Which orbitals need the T2′ condition

Example 1: the molecule C₄H₆S (SMILES CC(C)=C=S), in the valence orbitals of 6-31G

The molecule C₄H₆S (SMILES CC(C)=C=S, with its heavy atoms numbered from the left). Its nuclei are fixed at these points, in Å:
C1 0 1.281 −1.62
C2 0 0 −0.829
C3 0 −1.281 −1.62
C4 0 0 0.471
S 0 0 2.034
H6 0.883 1.322 −2.257
H7 0 2.146 −0.962
H8 −0.883 1.322 −2.257
H9 0.883 −1.322 −2.257
H10 −0.883 −1.322 −2.257
H11 0 −2.146 −0.962
We keep 28 electrons in 26 localized RHF/6-31G valence orbitals, freeze 18 core electrons and leave out everything beyond the span of the intrinsic atomic orbitals (built on a minimal ANO-RCC basis). Filled in Hartree–Fock: 1 = σ(C1–C2), 2 = σ(C1–H6), 3 = σ(C1–H7), 4 = σ(C1–H8), 5 = σ(C2–C3), 6 = σ(C2–C4), 7 = πx(C2–C4), 8 = σ(C3–H9), 9 = σ(C3–H10), 10 = σ(C3–H11), 11 = σ(C4–S), 12 = πy(C4–S), 13 = s(S), 14 = px(S). Empty: 15 = σ*(C1–C2), 16 = σ*(C1–H6), 17 = σ*(C1–H7), 18 = σ*(C1–H8), 19 = σ*(C2–C3), 20 = σ*(C2–C4), 21 = πx*(C2–C4), 22 = σ*(C3–H9), 23 = σ*(C3–H10), 24 = σ*(C3–H11), 25 = σ*(C4–S), 26 = πy*(C4–S).

H is the Hamiltonian in these orbitals, defined by its integrals rounded to doubles, and E₀ is its lowest singlet energy, in this finite basis and not the continuum. Energies are in millihartree, measured from the Hartree–Fock energy, rounded to −552.33322 hartree. Hartree–Fock means the solution that our iterations reach, which need not be the lowest. Bounds are proved, rounding errors included, and other numbers are only computed. The bounds are rounded outwards, and the windows between them come from the printed numbers, as do percentages. A solve can stop short of its optimum, usually by under 0.1 millihartree, so two solves of the same program can differ slightly.

A lower bound L comes from a semidefinite program that writes H − L as a sum of squares, plus terms that vanish at this electron number and spin. The P, Q and G conditions supply the squares O†O in which O is a sum of terms a_p a_q (P), of terms a†_p a†_q (Q), or of terms a†_p a_q and a constant (G). The T2′ condition supplies (C + u)†(C + u) + (C + v)(C + v)†, whose three-body parts cancel. Here C is a sum of cubic terms a†_p a_q a_r, and u and v are sums of single annihilators. We use the doublet part of T2′, in which C has spin ½ and is a sum of terms E_pq a_r, where E_pq = a†_p↑ a_q↑ + a†_p↓ a_q↓. The dual program minimizes the energy over one- and two-electron density matrices that give the vanishing terms a zero mean and no allowed square a negative one. No real state need have these relaxed density matrices. A square's mean is a quadratic form in its coefficients, so each condition says that this form's matrix has no negative eigenvalue. To write it, we normal-order the terms with respect to Hartree–Fock, and count distinct products of spin-orbital operators as orthonormal.

An upper bound comes from a trial state, for which we try two or more choices of orbitals and starting point, suggested by a rough solve with T2′, and keep the most promising. Apart from the bound, we compute the state's second-order perturbation correction, from a random sample of its terms if there are too many to sum.

A selected-CI trial state of about 2 million determinants in localized orbitals gives E₀ ≤ −306.6, and second-order perturbation theory would lower its energy by 1.4. P, Q and G give E₀ ≥ −419.3, so the window between the bounds is 112.7 wide.

The whole T2′ matrix has rows for 26³ = 17576 index triples pqr. It gives E₀ ≥ −311.4, a window of 4.8. To see which orbitals it needs, we now allow only the triples with at least two indices in a set A, and let u and v range over all orbitals. Each round tries adding each group of orbitals to A, and keeps the change that gains most. Where two tries are the same up to symmetry, we may solve just one. We stop once we have 94% of the whole matrix's gain or 70% of its triples, or when only one group is left. A group's change in occupation is the sum of |occupation − Hartree–Fock occupation| over its orbitals.
group | orbitals | change in occupation in the trial state | in the relaxed density matrices of P, Q and G
σ(C1–C2) | 1, 15 | 0.052 | 0.082
σ(C1–H6) | 2, 16 | 0.045 | 0.064
σ(C1–H7) | 3, 17 | 0.045 | 0.062
σ(C1–H8) | 4, 18 | 0.045 | 0.064
σ(C2–C3) | 5, 19 | 0.052 | 0.082
σ(C2–C4) | 6, 20 | 0.040 | 0.059
πx(C2–C4) | 7, 21 | 0.149 | 0.193
σ(C3–H9) | 8, 22 | 0.045 | 0.064
σ(C3–H10) | 9, 23 | 0.045 | 0.064
σ(C3–H11) | 10, 24 | 0.045 | 0.062
σ(C4–S) | 11, 25 | 0.053 | 0.071
πy(C4–S) | 12, 26 | 0.153 | 0.225
s(S) | 13 | 0.007 | 0.011
px(S) | 14 | 0.016 | 0.040

Before trying a change, we find the lowest and the fifth-lowest eigenvalue of the enlarged T2′ matrix at the present relaxed density matrices, in thousandths. A negative eigenvalue is a violation, and any above −0.05 is shown as 0. We also find the excess pair energy: how much lower the relaxed density matrices put the mean of H's double excitations ij → ab, from occupied to empty orbitals, than the trial state does. It counts the excitations whose four indices would contain an allowed triple for the first time. We leave it out where it is negligible for every change, and altogether if the relaxed one-electron density matrix, with either none or all of the triples, is far from the trial state's.

Round 1, with A empty.
change | new triples | lowest eigenvalue | fifth | excess pair energy
σ(C1–C2) | 296 | −4.2 | −3.2 | 14.4
σ(C1–H6) | 296 | −5.3 | −3.6 | 5.4
σ(C1–H7) | 296 | −5.3 | −3.5 | 5.2
σ(C1–H8) | 296 | −5.3 | −3.6 | 5.4
σ(C2–C3) | 296 | −4.2 | −3.2 | 14.4
σ(C2–C4) | 296 | −4.7 | −2.4 | 12.7
πx(C2–C4) | 296 | −10.0 | −2.4 | 18.1
σ(C3–H9) | 296 | −5.3 | −3.6 | 5.4
σ(C3–H10) | 296 | −5.3 | −3.6 | 5.4
σ(C3–H11) | 296 | −5.3 | −3.5 | 5.2
σ(C4–S) | 296 | −5.6 | −0.8 | 8.8
πy(C4–S) | 296 | −3.6 | −1.6 | 10.2
s(S) | 76 | 0 | 0 | 1.2
px(S) | 76 | 0 | 0 | 1.0
Gains (here and below, from the unrounded bounds), largest first: σ(C1–H7) 2.0, σ(C3–H11) 2.0, σ(C1–H6) 1.8, σ(C1–H8) 1.8, σ(C3–H9) 1.8, σ(C3–H10) 1.8, σ(C1–C2) 0.83, σ(C2–C3) 0.83, σ(C2–C4) 0.72, πx(C2–C4) 0.52, σ(C4–S) 0.50, πy(C4–S) 0.28, s(S) 0.00, px(S) 0.00.
We add σ(C1–H7), which allows 2³ + 3·2²·24 = 296 triples and gives E₀ ≥ −417.3, a window of 110.7.

Round 2, with A = {3, 17}.
change | new triples | lowest eigenvalue | fifth | excess pair energy
σ(C1–C2) | 824 | −10.8 | −8.6 | 21.0
σ(C1–H6) | 824 | −11.8 | −9.2 | 12.4
σ(C1–H8) | 824 | −11.8 | −9.2 | 12.4
σ(C2–C3) | 824 | −6.5 | −5.0 | 15.8
σ(C2–C4) | 824 | −5.4 | −3.5 | 13.5
πx(C2–C4) | 824 | −10.4 | −3.9 | 18.8
σ(C3–H9) | 824 | −7.5 | −4.3 | 5.7
σ(C3–H10) | 824 | −7.5 | −4.3 | 5.7
σ(C3–H11) | 824 | −8.7 | −5.0 | 5.6
σ(C4–S) | 824 | −5.9 | −2.7 | 8.9
πy(C4–S) | 824 | −5.0 | −3.7 | 10.7
s(S) | 352 | −0.6 | −0.4 | 1.3
px(S) | 352 | −1.5 | −0.8 | 1.1
Gains, largest first: σ(C1–H6) 7.4, σ(C1–H8) 7.4, σ(C1–C2) 6.5, σ(C3–H11) 2.5, σ(C3–H9) 2.1, σ(C3–H10) 2.1, σ(C2–C3) 1.9, πx(C2–C4) 1.6, σ(C2–C4) 1.5, πy(C4–S) 0.82, σ(C4–S) 0.77, px(S) 0.09, s(S) 0.04.
We add σ(C1–H6), which allows 4³ + 3·4²·22 = 1120 triples and gives E₀ ≥ −409.9, a window of 103.3.

Round 3, with A = {2, 3, 16, 17}.
change | new triples | lowest eigenvalue | fifth | excess pair energy
σ(C1–C2) | 1256 | −9.4 | −6.6 | 14.9
σ(C1–H8) | 1256 | −8.5 | −6.6 | 6.5
σ(C2–C3) | 1256 | −7.2 | −5.5 | 16.0
σ(C2–C4) | 1256 | −5.9 | −4.1 | 14.0
πx(C2–C4) | 1256 | −11.8 | −5.7 | 20.2
σ(C3–H9) | 1256 | −10.2 | −4.8 | 5.8
σ(C3–H10) | 1256 | −9.1 | −4.8 | 5.8
σ(C3–H11) | 1256 | −9.5 | −4.9 | 5.7
σ(C4–S) | 1256 | −6.4 | −3.3 | 9.0
πy(C4–S) | 1256 | −6.7 | −4.3 | 11.2
s(S) | 580 | −0.9 | −0.5 | 1.3
px(S) | 580 | −1.6 | −1.0 | 1.3
Gains, largest first: σ(C1–H8) 7.6, σ(C1–C2) 7.5, πx(C2–C4) 3.3, σ(C2–C3) 2.8, σ(C3–H11) 2.8, σ(C3–H9) 2.5, σ(C2–C4) 2.4, σ(C3–H10) 2.4, πy(C4–S) 1.5, σ(C4–S) 1.1, px(S) 0.23, s(S) 0.08.
We add σ(C1–H8), which allows 6³ + 3·6²·20 = 2376 triples and gives E₀ ≥ −402.3, a window of 95.7.

Round 4, with A = {2–4, 16–18}.
change | new triples | lowest eigenvalue | fifth | excess pair energy
σ(C1–C2) | 1592 | −9.8 | −5.6 | 12.4
σ(C2–C3) | 1592 | −7.6 | −5.8 | 15.8
σ(C2–C4) | 1592 | −6.1 | −4.6 | 14.1
πx(C2–C4) | 1592 | −12.6 | −6.8 | 20.4
σ(C3–H9) | 1592 | −11.2 | −5.1 | 5.8
σ(C3–H10) | 1592 | −11.3 | −5.1 | 5.8
σ(C3–H11) | 1592 | −11.0 | −5.2 | 5.6
σ(C4–S) | 1592 | −6.7 | −3.7 | 9.1
πy(C4–S) | 1592 | −8.0 | −4.9 | 11.3
s(S) | 760 | −1.2 | −0.6 | 1.3
px(S) | 760 | −1.6 | −1.1 | 1.4
Gains, largest first: σ(C1–C2) 7.8, πx(C2–C4) 4.7, σ(C2–C3) 3.8, σ(C2–C4) 3.3, σ(C3–H11) 3.1, σ(C3–H9) 2.8, σ(C3–H10) 2.8, πy(C4–S) 2.2, σ(C4–S) 1.4, px(S) 0.40, s(S) 0.15.
We add σ(C1–C2), which allows 8³ + 3·8²·18 = 3968 triples and gives E₀ ≥ −394.5, a window of 87.9.

Round 5, with A = {1–4, 15–18}.
change | new triples | lowest eigenvalue | fifth | excess pair energy
σ(C2–C3) | 1832 | −9.7 | −8.3 | 17.8
σ(C2–C4) | 1832 | −9.0 | −7.0 | 15.6
πx(C2–C4) | 1832 | −11.5 | −7.9 | 18.3
σ(C3–H9) | 1832 | −11.4 | −6.1 | 6.3
σ(C3–H10) | 1832 | −11.4 | −6.1 | 6.3
σ(C3–H11) | 1832 | −12.4 | −6.0 | 6.5
σ(C4–S) | 1832 | −6.6 | −4.5 | 9.7
πy(C4–S) | 1832 | −10.2 | −6.9 | 13.4
s(S) | 892 | −1.1 | −0.7 | 1.4
px(S) | 892 | −2.9 | −1.9 | 1.7
Gains, largest first: πx(C2–C4) 8.5, σ(C2–C3) 8.5, σ(C2–C4) 7.2, πy(C4–S) 5.6, σ(C3–H11) 4.2, σ(C3–H9) 3.8, σ(C3–H10) 3.8, σ(C4–S) 2.9, px(S) 0.83, s(S) 0.30.
We add πx(C2–C4), which allows 10³ + 3·10²·16 = 5800 triples and gives E₀ ≥ −386.0, a window of 79.4.

Round 6, with A = {1–4, 7, 15–18, 21}.
change | new triples | lowest eigenvalue | fifth | excess pair energy
σ(C2–C3) | 1976 | −13.0 | −9.5 | 15.3
σ(C2–C4) | 1976 | −10.0 | −7.0 | 11.9
σ(C3–H9) | 1976 | −12.2 | −7.3 | 7.4
σ(C3–H10) | 1976 | −12.2 | −7.3 | 7.4
σ(C3–H11) | 1976 | −12.4 | −6.9 | 6.5
σ(C4–S) | 1976 | −8.5 | −7.3 | 8.1
πy(C4–S) | 1976 | −14.0 | −11.0 | 12.9
s(S) | 976 | −2.5 | −1.3 | 1.8
px(S) | 976 | −11.6 | −5.9 | 5.3
Gains, largest first: σ(C2–C3) 13.0, σ(C2–C4) 10.4, πy(C4–S) 10.4, σ(C4–S) 6.9, σ(C3–H9) 6.1, σ(C3–H10) 6.1, σ(C3–H11) 5.6, px(S) 3.8, s(S) 0.84.
We add σ(C2–C3), which allows 12³ + 3·12²·14 = 7776 triples and gives E₀ ≥ −373.0, a window of 66.4.

Round 7, with A = {1–5, 7, 15–19, 21}.
change | new triples | lowest eigenvalue | fifth | excess pair energy
σ(C2–C4) | 2024 | −8.5 | −6.3 | 8.7
σ(C3–H9) | 2024 | −13.3 | −10.5 | 11.6
σ(C3–H10) | 2024 | −13.3 | −10.5 | 11.6
σ(C3–H11) | 2024 | −13.2 | −10.9 | 11.4
σ(C4–S) | 2024 | −9.4 | −7.4 | 8.1
πy(C4–S) | 2024 | −15.3 | −10.8 | 13.1
s(S) | 1012 | −2.4 | −1.4 | 1.9
px(S) | 1012 | −10.6 | −5.7 | 4.6
Gains, largest first: πy(C4–S) 13.5, σ(C2–C4) 11.6, σ(C3–H9) 10.6, σ(C3–H10) 10.6, σ(C3–H11) 10.4, σ(C4–S) 8.7, px(S) 4.2, s(S) 1.2.
We add πy(C4–S), which allows 14³ + 3·14²·12 = 9800 triples and gives E₀ ≥ −359.5, a window of 52.9.

Round 8, with A = {1–5, 7, 12, 15–19, 21, 26}.
change | new triples | lowest eigenvalue | fifth | excess pair energy
σ(C2–C4) | 1976 | −8.3 | −6.4 | 6.2
σ(C3–H9) | 1976 | −13.4 | −10.7 | 11.4
σ(C3–H10) | 1976 | −13.4 | −10.7 | 11.4
σ(C3–H11) | 1976 | −13.2 | −11.0 | 11.0
σ(C4–S) | 1976 | −8.2 | −5.6 | 6.4
s(S) | 1000 | −1.9 | −1.4 | 1.3
px(S) | 1000 | −4.2 | −2.9 | 2.3
Gains, largest first: σ(C2–C4) 12.3, σ(C3–H9) 10.8, σ(C3–H10) 10.8, σ(C3–H11) 10.4, σ(C4–S) 9.4, px(S) 2.7, s(S) 1.6.
We add σ(C2–C4), which allows 16³ + 3·16²·10 = 11776 triples and gives E₀ ≥ −347.2, a window of 40.6.

Round 9, with A = {1–7, 12, 15–21, 26}.
change | new triples | lowest eigenvalue | fifth | excess pair energy
σ(C3–H9) | 1832 | −13.0 | −10.4 | 10.7
σ(C3–H10) | 1832 | −13.0 | −10.4 | 10.7
σ(C3–H11) | 1832 | −13.0 | −10.4 | 10.5
σ(C4–S) | 1832 | −6.5 | −4.0 | 4.6
s(S) | 940 | −2.0 | −1.3 | 1.3
px(S) | 940 | −3.3 | −2.5 | 1.8
Gains, largest first: σ(C3–H9) 10.7, σ(C3–H10) 10.7, σ(C3–H11) 10.4, σ(C4–S) 8.7, px(S) 2.6, s(S) 1.6.
We add σ(C3–H9), which allows 18³ + 3·18²·8 = 13608 triples and gives E₀ ≥ −336.5, a window of 29.9.

So 77% of the triples gain 82.8 of the possible 107.9, or 77%.

Example 2: the molecule C₃H₃NO (SMILES N=C=C1CO1), in the valence orbitals of 6-31G

The definitions and methods carry over from above, with every symbol now referring to this example.

The molecule C₃H₃NO (SMILES N=C=C1CO1, with its heavy atoms numbered from the left). Its nuclei are fixed at these points, in Å:
N −0.139 0.054 −2.252
C2 0.096 0.007 −1.053
C3 −0.1 0.002 0.217
C4 0.012 0.612 1.527
O 0.027 −0.785 1.336
H6 0.638 0.099 −2.903
H7 −0.88 1.019 1.991
H8 0.953 1.057 1.834
We keep 26 electrons in 23 localized RHF/6-31G valence orbitals, freeze 10 core electrons and leave out everything beyond the span of the intrinsic atomic orbitals (built on a minimal ANO-RCC basis). Filled in Hartree–Fock: 1 = sp(N), 2 = σ(N–C2), 3 = π(N–C2), 4 = σ(N–H6), 5 = σ(C2–C3), 6 = π(C2–C3), 7 = σ(C3–C4), 8 = σ(C3–O), 9 = σ(C4–O), 10 = σ(C4–H7), 11 = σ(C4–H8), 12 = sp(O), 13 = p(O). Empty: 14 = σ*(N–C2), 15 = π*(N–C2), 16 = σ*(N–H6), 17 = σ*(C2–C3), 18 = π*(C2–C3), 19 = σ*(C3–C4), 20 = σ*(C3–O), 21 = σ*(C4–O), 22 = σ*(C4–H7), 23 = σ*(C4–H8).

Energies are in millihartree, measured from the Hartree–Fock energy, rounded to −244.38077 hartree.

A selected-CI trial state of about 2 million determinants in localized orbitals gives E₀ ≤ −319.2, and second-order perturbation theory would lower its energy by 1.4. P, Q and G give E₀ ≥ −429.9, so the window between the bounds is 110.7 wide.

The whole T2′ matrix has rows for 23³ = 12167 index triples pqr. It gives E₀ ≥ −324.8, a window of 5.6. To see which orbitals it needs, we now allow only the triples with all three indices in a set A, and let u and v range over all orbitals. Each round tries adding each group of orbitals to A, and also loosening the rule so that a triple needs one index fewer in A, and keeps the change that gains most per new triple.
group | orbitals | change in occupation in the trial state | in the relaxed density matrices of P, Q and G
sp(N) | 1 | 0.021 | 0.046
σ(N–C2) | 2, 14 | 0.041 | 0.055
π(N–C2) | 3, 15 | 0.152 | 0.224
σ(N–H6) | 4, 16 | 0.048 | 0.068
σ(C2–C3) | 5, 17 | 0.038 | 0.057
π(C2–C3) | 6, 18 | 0.154 | 0.200
σ(C3–C4) | 7, 19 | 0.070 | 0.111
σ(C3–O) | 8, 20 | 0.073 | 0.107
σ(C4–O) | 9, 21 | 0.074 | 0.100
C–H bonds | 10, 11, 22, 23 | 0.090 | 0.132
filled(O) | 12, 13 | 0.021 | 0.044

We start with π(N–C2) and π(C2–C3), where the trial state changes the occupations most. That allows 4³ = 64 triples and gives E₀ ≥ −429.8, a window of 110.6.

Round 1, with A = {3, 6, 15, 18}.
change | new triples | lowest eigenvalue | fifth | excess pair energy
sp(N) | 61 | −6.5 | −0.9 | 4.6
σ(N–C2) | 152 | −2.5 | −1.2 | 11.6
σ(N–H6) | 152 | −6.4 | −5.0 | 7.7
σ(C2–C3) | 152 | −3.8 | −2.2 | 14.3
σ(C3–C4) | 152 | −6.6 | −3.5 | 9.6
σ(C3–O) | 152 | −4.3 | −2.0 | 8.5
σ(C4–O) | 152 | −0.8 | 0 | 3.2
C–H bonds | 448 | −9.8 | −5.4 | 11.9
filled(O) | 152 | −1.8 | 0 | 1.6
looser rule | 912 | −15.5 | −9.9 | 24.6
Gains (here and below, from the unrounded bounds), largest first: looser rule 5.9, C–H bonds 2.2, σ(N–H6) 1.6, σ(C2–C3) 0.73, σ(C3–C4) 0.61, σ(N–C2) 0.53, σ(C3–O) 0.37, sp(N) 0.30, filled(O) 0.06, σ(C4–O) 0.02.
We add σ(N–H6), which allows 6³ = 216 triples and gives E₀ ≥ −428.2, a window of 109.0.

Round 2, with A = {3, 4, 6, 15, 16, 18}.
change | new triples | lowest eigenvalue | fifth | excess pair energy
sp(N) | 127 | −7.6 | −4.6 | 5.9
σ(N–C2) | 296 | −8.4 | −4.7 | 13.9
σ(C2–C3) | 296 | −6.1 | −3.9 | 14.5
σ(C3–C4) | 296 | −7.9 | −4.9 | 9.8
σ(C3–O) | 296 | −6.6 | −4.1 | 8.7
σ(C4–O) | 296 | −2.3 | −0.6 | 3.3
C–H bonds | 784 | −10.3 | −5.6 | 12.0
filled(O) | 296 | −2.7 | −0.6 | 1.7
looser rule | 1836 | −17.3 | −14.6 | 25.4
Gains, largest first: looser rule 13.5, σ(N–C2) 5.3, C–H bonds 2.4, sp(N) 2.1, σ(C2–C3) 2.0, σ(C3–C4) 1.1, σ(C3–O) 0.81, filled(O) 0.25, σ(C4–O) 0.07.
We add σ(N–C2), which allows 8³ = 512 triples and gives E₀ ≥ −423.0, a window of 103.8.

Round 3, with A = {2–4, 6, 14–16, 18}.
change | new triples | lowest eigenvalue | fifth | excess pair energy
sp(N) | 217 | −9.6 | −5.5 | 4.6
σ(C2–C3) | 488 | −11.4 | −6.2 | 13.4
σ(C3–C4) | 488 | −9.4 | −6.1 | 10.4
σ(C3–O) | 488 | −8.3 | −4.9 | 9.2
σ(C4–O) | 488 | −3.0 | −1.4 | 3.4
C–H bonds | 1216 | −11.0 | −5.9 | 12.2
filled(O) | 488 | −3.4 | −1.6 | 1.8
looser rule | 2880 | −19.9 | −15.8 | 18.7
Gains, largest first: looser rule 21.4, σ(C2–C3) 8.5, sp(N) 6.6, C–H bonds 2.8, σ(C3–C4) 2.3, σ(C3–O) 2.0, filled(O) 0.71, σ(C4–O) 0.29.
We add sp(N), which allows 9³ = 729 triples and gives E₀ ≥ −416.3, a window of 97.1.

Round 4, with A = {1–4, 6, 14–16, 18}.
change | new triples | lowest eigenvalue | fifth | excess pair energy
σ(C2–C3) | 602 | −13.4 | −7.9 | 12.9
σ(C3–C4) | 602 | −10.8 | −7.0 | 10.2
σ(C3–O) | 602 | −9.5 | −5.9 | 9.0
σ(C4–O) | 602 | −3.3 | −1.8 | 3.4
C–H bonds | 1468 | −11.7 | −6.2 | 12.1
filled(O) | 602 | −4.9 | −2.9 | 1.9
looser rule | 3402 | −18.6 | −14.7 | 14.9
Gains, largest first: looser rule 18.7, σ(C2–C3) 11.2, σ(C3–C4) 3.3, C–H bonds 3.1, σ(C3–O) 3.0, filled(O) 1.3, σ(C4–O) 0.41.
We add σ(C2–C3), which allows 11³ = 1331 triples and gives E₀ ≥ −405.1, a window of 85.9.

Round 5, with A = {1–6, 14–18}.
change | new triples | lowest eigenvalue | fifth | excess pair energy
σ(C3–C4) | 866 | −13.8 | −9.8 | 13.2
σ(C3–O) | 866 | −12.7 | −7.4 | 11.7
σ(C4–O) | 866 | −4.7 | −3.4 | 4.2
C–H bonds | 2044 | −13.6 | −7.1 | 12.6
filled(O) | 866 | −6.2 | −3.1 | 2.4
looser rule | 4356 | −18.9 | −15.3 | 12.0
Gains, largest first: looser rule 18.9, σ(C3–C4) 8.6, σ(C3–O) 8.0, C–H bonds 4.3, filled(O) 2.5, σ(C4–O) 1.3.
We add σ(C3–C4), which allows 13³ = 2197 triples and gives E₀ ≥ −396.5, a window of 77.3.

Round 6, with A = {1–7, 14–19}.
change | new triples | lowest eigenvalue | fifth | excess pair energy
σ(C3–O) | 1178 | −16.1 | −10.9 | 11.5
σ(C4–O) | 1178 | −8.0 | −5.8 | 7.3
C–H bonds | 2716 | −19.0 | −12.3 | 20.0
filled(O) | 1178 | −8.0 | −3.7 | 3.3
looser rule | 5070 | −19.6 | −16.1 | 13.9
Gains, largest first: looser rule 22.9, σ(C3–O) 16.0, C–H bonds 12.0, filled(O) 3.9, σ(C4–O) 3.7.
We add σ(C3–O), which allows 15³ = 3375 triples and gives E₀ ≥ −380.5, a window of 61.3.

Round 7, with A = {1–8, 14–20}.
change | new triples | lowest eigenvalue | fifth | excess pair energy
σ(C4–O) | 1538 | −11.8 | −7.9 | 9.4
C–H bonds | 3484 | −21.8 | −15.0 | 20.7
filled(O) | 1538 | −10.2 | −4.1 | 4.5
looser rule | 5400 | −18.3 | −13.7 | 12.4
Gains, largest first: looser rule 20.0, C–H bonds 17.0, σ(C4–O) 8.3, filled(O) 7.1.
We add σ(C4–O), which allows 17³ = 4913 triples and gives E₀ ≥ −372.2, a window of 53.0.

Round 8, with A = {1–9, 14–21}.
change | new triples | lowest eigenvalue | fifth | excess pair energy
C–H bonds | 4348 | −28.5 | −20.9 | 23.9
filled(O) | 1946 | −10.5 | −5.1 | 7.1
looser rule | 5202 | −19.5 | −15.2 | 16.5
Gains, largest first: C–H bonds 32.3, looser rule 24.7, filled(O) 11.0.
We add C–H bonds, which allows 21³ = 9261 triples and gives E₀ ≥ −339.8, a window of 20.6.

So 76% of the triples gain 90.1 of the possible 105.1, or 86%.

Example 3: the molecule C₂H₄N₂O (SMILES ONN1C=C1) with its N3–C5 bond stretched to 1.90 Å, in the valence orbitals of 6-31G

The definitions and methods carry over from above, with every symbol now referring to this example.

The molecule C₂H₄N₂O (SMILES ONN1C=C1, with its heavy atoms numbered from the left), with its N3–C5 bond stretched from 1.46 to 1.90 Å. Its nuclei are fixed at these points, in Å:
O −0.584 −0.262 −1.653
N2 0.36 0.493 −0.874
N3 0.036 0.726 0.418
C4 −0.48 −0.323 1.162
C5 0.707 −0.607 1.595
H6 −0.203 −1.146 −1.751
H7 0.497 1.382 −1.345
H8 −1.454 −0.771 1.159
H9 1.7 −0.316 1.807
We keep 28 electrons in 24 localized RHF/6-31G valence orbitals, freeze 10 core electrons and leave out everything beyond the span of the intrinsic atomic orbitals (built on a minimal ANO-RCC basis). Filled in Hartree–Fock: 1 = sp(O), 2 = p(O), 3 = σ(O–N2), 4 = σ(O–H6), 5 = sp(N2), 6 = σ(N2–N3), 7 = σ(N2–H7), 8 = sp(N3), 9 = σ(N3–C4), 10 = p(N3) + p(C5), 11 = σ(C4–C5), 12 = π(C4–C5), 13 = σ(C4–H8), 14 = σ(C5–H9). Empty: 15 = σ*(O–N2), 16 = σ*(O–H6), 17 = σ*(N2–N3), 18 = σ*(N2–H7), 19 = σ*(N3–C4), 20 = σ*(N3–C5), 21 = σ*(C4–C5), 22 = π*(C4–C5), 23 = σ*(C4–H8), 24 = σ*(C5–H9).

Energies are in millihartree, measured from the Hartree–Fock energy, rounded to −261.40548 hartree.

A selected-CI trial state of about 1 million determinants in localized orbitals gives E₀ ≤ −337.9, and second-order perturbation theory would lower its energy by 3.2. P, Q and G give E₀ ≥ −452.5, so the window between the bounds is 114.6 wide.

The whole T2′ matrix has rows for 24³ = 13824 index triples pqr. It gives E₀ ≥ −346.4, a window of 8.5. To see which orbitals it needs, we now allow only the triples with all three indices in a set A, and let u and v range over all orbitals. Each round tries adding each group of orbitals to A, and also loosening the rule so that a triple needs one index fewer in A, and keeps the change that gains most per new triple.
group | orbitals | change in occupation in the trial state | in the relaxed density matrices of P, Q and G
filled(O) | 1, 2 | 0.009 | 0.023
σ(O–N2) | 3, 15 | 0.091 | 0.124
σ(O–H6) | 4, 16 | 0.045 | 0.059
sp(N2) | 5 | 0.022 | 0.060
σ(N2–N3) | 6, 17 | 0.063 | 0.091
σ(N2–H7) | 7, 18 | 0.046 | 0.069
sp(N3) | 8 | 0.016 | 0.045
σ(N3–C4) | 9, 19 | 0.056 | 0.083
mixed(10) | 10 | 0.130 | 0.151
σ(C4–C5) | 11, 21 | 0.062 | 0.089
π(C4–C5) | 12, 22 | 0.192 | 0.260
C–H bonds | 13, 14, 23, 24 | 0.093 | 0.143
σ(N3–C5) | 20 | 0.148 | 0.216

We start with π(C4–C5) and σ(N3–C5), where the trial state changes the occupations most. That allows 3³ = 27 triples and gives E₀ ≥ −452.5, a window of 114.6.

Round 1, with A = {12, 20, 22}.
change | new triples | lowest eigenvalue | fifth | excess pair energy
filled(O) | 98 | 0 | 0 | 0.1
σ(O–N2) | 98 | 0 | 0 | 3.7
σ(O–H6) | 98 | −0.7 | 0 | 1.8
sp(N2) | 37 | 0 | 0 | 1.5
σ(N2–N3) | 98 | −0.9 | 0 | 8.4
σ(N2–H7) | 98 | −1.1 | 0 | 4.7
sp(N3) | 37 | 0 | 0 | 2.9
σ(N3–C4) | 98 | −2.5 | −0.3 | 10.7
mixed(10) | 37 | −6.5 | 0 | 4.0
σ(C4–C5) | 98 | −2.2 | −0.3 | 12.2
C–H bonds | 316 | −8.0 | −4.6 | 19.8
looser rule | 567 | −14.0 | −6.9 | 20.7
Gains (here and below, from the unrounded bounds), largest first: C–H bonds 2.9, looser rule 1.9, mixed(10) 0.09, σ(N3–C4) 0.04, σ(C4–C5) 0.01, filled(O) 0.00, σ(O–N2) 0.00, σ(O–H6) 0.00, sp(N2) 0.00, σ(N2–N3) 0.00, σ(N2–H7) 0.00, sp(N3) 0.00.
We add C–H bonds, which allows 7³ = 343 triples and gives E₀ ≥ −449.6, a window of 111.7.

Round 2, with A = {12–14, 20, 22–24}.
change | new triples | lowest eigenvalue | fifth | excess pair energy
filled(O) | 386 | −0.8 | −0.3 | 0.1
σ(O–N2) | 386 | −2.4 | −1.4 | 4.1
σ(O–H6) | 386 | −4.3 | −1.7 | 1.9
sp(N2) | 169 | −1.6 | −1.1 | 1.9
σ(N2–N3) | 386 | −3.7 | −2.7 | 9.8
σ(N2–H7) | 386 | −2.1 | −1.3 | 5.1
sp(N3) | 169 | −2.5 | −1.6 | 3.7
σ(N3–C4) | 386 | −8.0 | −6.1 | 15.4
mixed(10) | 169 | −10.5 | −4.3 | 6.7
σ(C4–C5) | 386 | −12.7 | −8.0 | 16.6
looser rule | 2499 | −20.7 | −15.2 | 22.3
Gains, largest first: looser rule 18.7, σ(C4–C5) 10.2, σ(N3–C4) 3.7, mixed(10) 2.3, σ(N2–N3) 0.54, sp(N3) 0.48, sp(N2) 0.36, σ(O–N2) 0.18, σ(N2–H7) 0.13, filled(O) 0.07, σ(O–H6) 0.06.
We add σ(C4–C5), which allows 9³ = 729 triples and gives E₀ ≥ −439.4, a window of 101.5.

Round 3, with A = {11–14, 20–24}.
change | new triples | lowest eigenvalue | fifth | excess pair energy
filled(O) | 602 | −1.4 | −0.6 | 0.2
σ(O–N2) | 602 | −4.2 | −2.5 | 4.4
σ(O–H6) | 602 | −10.4 | −3.9 | 1.9
sp(N2) | 271 | −3.6 | −1.6 | 1.9
σ(N2–N3) | 602 | −8.0 | −5.0 | 10.4
σ(N2–H7) | 602 | −5.6 | −2.8 | 5.2
sp(N3) | 271 | −4.1 | −2.5 | 4.1
σ(N3–C4) | 602 | −13.7 | −9.5 | 15.3
mixed(10) | 271 | −11.7 | −7.0 | 5.9
looser rule | 3645 | −26.2 | −18.0 | 15.9
Gains, largest first: looser rule 23.6, σ(N3–C4) 12.6, mixed(10) 6.0, σ(N2–N3) 1.9, sp(N3) 1.4, sp(N2) 0.91, σ(O–N2) 0.52, σ(N2–H7) 0.48, σ(O–H6) 0.29, filled(O) 0.20.
We add mixed(10), which allows 10³ = 1000 triples and gives E₀ ≥ −433.4, a window of 95.5.

Round 4, with A = {10–14, 20–24}.
change | new triples | lowest eigenvalue | fifth | excess pair energy
filled(O) | 728 | −2.0 | −0.7 | 0.3
σ(O–N2) | 728 | −6.8 | −4.2 | 5.8
σ(O–H6) | 728 | −11.7 | −4.9 | 2.0
sp(N2) | 331 | −4.5 | −2.9 | 2.3
σ(N2–N3) | 728 | −12.1 | −7.1 | 10.8
σ(N2–H7) | 728 | −8.2 | −3.7 | 5.4
sp(N3) | 331 | −6.6 | −3.4 | 3.6
σ(N3–C4) | 728 | −18.2 | −10.9 | 16.0
looser rule | 4200 | −26.5 | −19.0 | 18.3
Gains, largest first: looser rule 23.7, σ(N3–C4) 17.2, σ(N2–N3) 3.4, sp(N3) 2.3, sp(N2) 1.4, σ(O–N2) 1.1, σ(N2–H7) 0.83, σ(O–H6) 0.38, filled(O) 0.32.
We add σ(N3–C4), which allows 12³ = 1728 triples and gives E₀ ≥ −416.2, a window of 78.3.

Round 5, with A = {9–14, 19–24}.
change | new triples | lowest eigenvalue | fifth | excess pair energy
filled(O) | 1016 | −1.9 | −1.2 | 0.5
σ(O–N2) | 1016 | −10.3 | −6.0 | 6.6
σ(O–H6) | 1016 | −14.9 | −6.4 | 2.1
sp(N2) | 469 | −5.5 | −3.8 | 2.8
σ(N2–N3) | 1016 | −16.0 | −9.5 | 12.9
σ(N2–H7) | 1016 | −12.4 | −6.0 | 6.1
sp(N3) | 469 | −8.2 | −5.0 | 5.5
looser rule | 5184 | −24.2 | −17.9 | 12.3
Gains, largest first: looser rule 20.0, σ(N2–N3) 9.2, sp(N3) 5.4, σ(O–N2) 2.5, sp(N2) 2.5, σ(N2–H7) 1.9, σ(O–H6) 0.70, filled(O) 0.57.
We add sp(N3), which allows 13³ = 2197 triples and gives E₀ ≥ −410.7, a window of 72.8.

Round 6, with A = {8–14, 19–24}.
change | new triples | lowest eigenvalue | fifth | excess pair energy
filled(O) | 1178 | −2.4 | −1.7 | 0.6
σ(O–N2) | 1178 | −13.5 | −8.0 | 7.5
σ(O–H6) | 1178 | −16.7 | −7.1 | 2.3
sp(N2) | 547 | −7.0 | −4.3 | 3.2
σ(N2–N3) | 1178 | −17.7 | −10.9 | 13.8
σ(N2–H7) | 1178 | −14.0 | −6.9 | 6.6
looser rule | 5577 | −23.8 | −18.1 | 12.0
Gains, largest first: looser rule 20.2, σ(N2–N3) 13.5, σ(O–N2) 3.5, sp(N2) 3.2, σ(N2–H7) 2.5, σ(O–H6) 0.84, filled(O) 0.79.
We add σ(N2–N3), which allows 15³ = 3375 triples and gives E₀ ≥ −397.3, a window of 59.4.

Round 7, with A = {6, 8–14, 17, 19–24}.
change | new triples | lowest eigenvalue | fifth | excess pair energy
filled(O) | 1538 | −3.0 | −2.1 | 0.9
σ(O–N2) | 1538 | −19.9 | −11.0 | 9.8
σ(O–H6) | 1538 | −18.0 | −8.1 | 2.6
sp(N2) | 721 | −8.5 | −5.1 | 4.4
σ(N2–H7) | 1538 | −18.2 | −9.9 | 8.8
looser rule | 6075 | −22.0 | −17.0 | 9.3
Gains, largest first: looser rule 19.9, σ(O–N2) 8.5, σ(N2–H7) 6.9, sp(N2) 5.8, filled(O) 1.5, σ(O–H6) 1.4.
We add sp(N2), which allows 16³ = 4096 triples and gives E₀ ≥ −391.5, a window of 53.6.

Round 8, with A = {5, 6, 8–14, 17, 19–24}.
change | new triples | lowest eigenvalue | fifth | excess pair energy
filled(O) | 1736 | −3.8 | −2.5 | 1.1
σ(O–N2) | 1736 | −20.8 | −12.0 | 12.4
σ(O–H6) | 1736 | −18.7 | −10.1 | 2.7
σ(N2–H7) | 1736 | −19.9 | −10.7 | 11.2
looser rule | 6144 | −20.6 | −17.4 | 11.1
Gains, largest first: looser rule 19.6, σ(O–N2) 10.7, σ(N2–H7) 9.9, filled(O) 2.1, σ(O–H6) 1.7.
We add σ(O–N2), which allows 18³ = 5832 triples and gives E₀ ≥ −380.7, a window of 42.8.

Round 9, with A = {3, 5, 6, 8–15, 17, 19–24}.
change | new triples | lowest eigenvalue | fifth | excess pair energy
filled(O) | 2168 | −4.2 | −2.7 | 1.9
σ(O–H6) | 2168 | −17.1 | −10.0 | 4.8
σ(N2–H7) | 2168 | −22.5 | −13.1 | 9.2
looser rule | 5832 | −18.7 | −14.0 | 8.4
Gains, largest first: looser rule 20.2, σ(N2–H7) 19.4, σ(O–H6) 4.6, filled(O) 3.9.
We add σ(N2–H7), which allows 20³ = 8000 triples and gives E₀ ≥ −361.3, a window of 23.4.

Round 10, with A = {3, 5–15, 17–24}.
change | new triples | lowest eigenvalue | fifth | excess pair energy
filled(O) | 2648 | −4.4 | −2.6 | 1.6
σ(O–H6) | 2648 | −16.8 | −10.7 | 4.6
looser rule | 4800 | −11.4 | −7.6 | 3.2
Gains, largest first: looser rule 9.5, σ(O–H6) 7.5, filled(O) 5.9.
We add σ(O–H6), which allows 22³ = 10648 triples and gives E₀ ≥ −353.8, a window of 15.9.

So 77% of the triples gain 98.7 of the possible 106.1, or 93%.